Vibrational levels v = 0 to 7 of ¹¹³In¹⁴N

The ³Π state of ¹¹³In¹⁴N, not rotating and with electron spin ignored, is modelled in cm⁻¹ on the whole line by

H = −3.911 d²/dx² + V, V = 17280y² + 900y³ + 400y⁴ − 800y⁵ + 300y⁶, y = 1 − e⁻ˣ < 1.

Here x = 1.7(r − 2.071) for a bond length r in Å, and the reduced mass 12.458 u gives the kinetic coefficient K = 3.911. V was fitted to CCSD(T)/def2-TZVPP energies from 1.83 to 2.53 Å (rms error 2 cm⁻¹ about its unrounded minimum) and made to keep a single well outside that range; the rounded numbers define H.

Enclose the eigenvalues E₀ < … < E₇. Could a single Morse curve have these 8 levels? All claims are about this model, not about experiment.

Bounds, including derived ones and any figure marked "at least", are rounded outwards (lower ones down, upper ones up). Unless stated otherwise, widths and differences come from the printed numbers.

A lower bound on E₇ from a trial function needs one on E₈ first. The Morse curve M = 17400(y + 0.004)² − 28 lies under V, since V − M ≈ 27.72 − 139.2y − 120y² + 900y³ + 400y⁴ − 800y⁵ + 300y⁶ is never negative for y ≤ 1 (Sturm's theorem). Its levels, 523.8202(v + ½) − 3.911(v + ½)² − 28, are lower bounds by the min–max principle: E₀ ≥ 232.9, E₁ ≥ 748.9, E₂ ≥ 1257.1, E₃ ≥ 1757.4, E₄ ≥ 2249.9, E₅ ≥ 2734.7, E₆ ≥ 3211.5, E₇ ≥ 3680.6 and E₈ ≥ 4141.9.

As trial functions take φ_v = exp(−(66.4 − v)x − 66.7e⁻ˣ) L_v^(132.8 − 2v)(133.4e⁻ˣ), with L a Laguerre polynomial. They are the eigenfunctions of a Morse curve close to 17400(y + 0.003)², and their mean energies ε and variances σ² are rational. Kato's inequalities, ε − σ²/(β − ε) ≤ E_v ≤ ε + σ²/(ε − α) for E_(v−1) ≤ α < ε < β ≤ E_(v+1), pass each level's best bound so far to its neighbour. Going down, the first step is 3701.164 − 181.3/(4141.9 − 3701.164) for E₇. Going up from E₀ ≤ 259.22, the first step is 772.079 + 129.2/512.859 for E₁.

v | ε | σ² | lower | upper
0 | 259.210 | 56.49 | 259.10 | 259.22
1 | 772.079 | 129.2 | 771.82 | 772.34
2 | 1277.953 | 139.5 | 1277.67 | 1278.23
3 | 1776.796 | 119.7 | 1776.55 | 1777.04
4 | 2268.572 | 95.57 | 2268.37 | 2268.77
5 | 2753.248 | 87.71 | 2753.06 | 2753.43
6 | 3230.789 | 112.2 | 3230.55 | 3231.03
7 | 3701.164 | 181.3 | 3700.75 | 3701.55

Lehmann's method uses all functions at once: if (H − λ)(H − 4141.9) is negative on a j-dimensional space, at least j levels lie between λ and 4141.9, and as at most 8 lie below that, E_(8−j) > λ. Take exp(−(59.4 + k)x − 66.7e⁻ˣ) for k = 0, …, N − 1, which span φ₀ to φ₇ at N = 8. With Ritz values from above, the widths for some of the levels, in parts per million of the fundamental (512.9 cm⁻¹), are as follows. The first row is the table above, and the others are taken before rounding. Only the first row's time includes optimizing the exponents.

functions | E₀ | E₁ | E₃ | E₅ | E₆ | E₇ | time
one each | 230 | 1000 | 960 | 720 | 940 | 1600 | 800 ms
N = 8 | <0.001 | 0.0013 | 0.68 | 75 | 170 | 590 | 6 ms
N = 12 | <0.001 | <0.001 | <0.001 | 0.0028 | 0.0086 | 0.73 | 10 ms
N = 16 | <0.001 | <0.001 | <0.001 | <0.001 | <0.001 | <0.001 | 10 ms

For v = 2, 3 and 4, ε is provably below E_v (by up to 0.026), so the mean alone would have been a false upper bound. The best of these enclosures for ¹¹³In¹⁴N, rounded outwards, are:

v | E_v | E_v − 2E_(v−1) + E_(v−2)
0 | [259.10325, 259.10326] | –
1 | [772.04686, 772.04687] | –
2 | [1277.96355, 1277.96356] | [−7.02694, −7.02690]
3 | [1776.82202, 1776.82203] | [−7.05824, −7.05820]
4 | [2268.59125, 2268.59126] | [−7.08926, −7.08922]
5 | [2753.24061, 2753.24062] | [−7.11989, −7.11985]
6 | [3230.73991, 3230.73992] | [−7.15008, −7.15004]
7 | [3701.05950, 3701.05951] | [−7.17973, −7.17969]

A Morse spectrum has equal second differences, so these levels are not one. Extrapolating it from the lowest three gives 21E₂ − 35E₁ + 15E₀ for v = 7. That lies in [3702.14285, 3702.14356], and is too high by at least 1.0 cm⁻¹.

Gaps and ratios use the printed bounds unless stated. Intermediate decimals and uncertified values are each rounded from full precision.